The hyperfine ground state of an organic triplet with 10 nuclei

A spin 1, S₁, has H = Σ A S₁·I (model values, MHz) with 4 × ¹⁴N (I = 1, A = 8), 4 × ¹H (I = 1/2, A = 6) and 2 × ¹³C (I = 1/2, A = −15). Bound the lowest energy E₀.

Bounds are rounded outwards (lower ones down, upper ones up), term by term in the sums for δ. Errors come from the printed bounds.

E₀ is at least the sum of the minima of H's parts, and for spins a ≤ b a dot product lies between −a(b+1) and ab. Nucleus by nucleus, E₀ ≥ −4×8×1×(1 + 1) − 4×6×(1/2)×(1 + 1) − 2×15×1×(1/2) = −103.

Call the groups' total spins S₂ to S₄. A star of bonds has no sign problem, so by Perron–Frobenius the ground state has each at its largest size, K = 4×1 = 4 for S₂, 4×1/2 = 2 for S₃ and 2×1/2 = 1 for S₄. Lieb–Mattis gives its total spin, S = |4 + 2 − 1 − 1| = 4. The collinear state gives E₀ ≤ −1×(8×4 + 6×2 + 15×1) = −59, and group by group E₀ ≥ −8×1×(4 + 1) − 6×1×(2 + 1) − 15×1×1 = −73.

Slice the couplings into nested layers, each with one coupling to a sum of spins S(…):
  2 S₁·S₂ ≥ −2×1×(4 + 1) = −10
  6 S₁·S(2,3) ≥ −6×1×(6 + 1) = −42
  −15 S₁·S₄ ≥ −15×1×1 = −15
So E₀ ≥ −67.

The negative couplings give at least −15, and the positive ones can be treated better. Split S₁ into 2 spins 1/2, and minimize each alone. For spin 1/2 and A > 0 the ground state has every group up and the central spin down, mixed with single flip-flops. Its energy is −ΣAK/2 − δ, where the secular equation reads δ = Σ A²K/(2ΣAK + 2δ − A). Here 2ΣAK = 88 and A²K = 8²×4 = 256, 6²×2 = 72. The right side falls with δ, so upper and lower bounds alternate, starting from half the largest A:
  δ ≤ 4 gives δ ≥ 256/88 + 72/90 ≥ 2.909 + 0.8 = 3.709
  δ ≥ 3.709 gives δ ≤ 256/87.418 + 72/89.418 ≤ 2.929 + 0.806 = 3.735
So E₀ ≥ −15 − 2×(88/4 + 3.735) = −66.47.

From above, couple spins of sizes a and b to c (a ⊗ b → c), step by step. In a coupled state Sᵢ acts as gᵢS(X) (projection theorem), with g = 1 at first. Joining X to Y adds the energy G times the product S(X)·S(Y), where G = Σ A gᵢgⱼ over the bonds between them:
  Align S(1,4) to 2: g = 1/2, inner bonds −15×1 = −15.
  Align S(2,3) to 6: g = 1/3 for spin 2 and 2/3 for spin 4.
  S(1,4) with S(2,3), 2 ⊗ 6 → 4: product (20 − 6 − 42)/2 = −14, G = 8×(1/2)×(2/3) + 6×(1/3)×(1/2) = 11/3, energy −154/3.
So E₀ ≤ −15 − 154/3 = −199/3, with S = 4.

Diagonalizing 27 states certifies −66.439 ≤ E₀ ≤ −66.438 MHz. Measured from the upper end, and relative to the 7.438 that it gains below the collinear state, the errors are 492% for nuclei, 88% for groups, 7.6% for layers, 0.43% for δ and 1.4% for the coupled state. At total Sᶻ = 4, ⟨Sᶻ⟩ ≈ −0.797 for S₁, 3.698 for S₂, 1.898 for S₃ and −0.799 for S₄.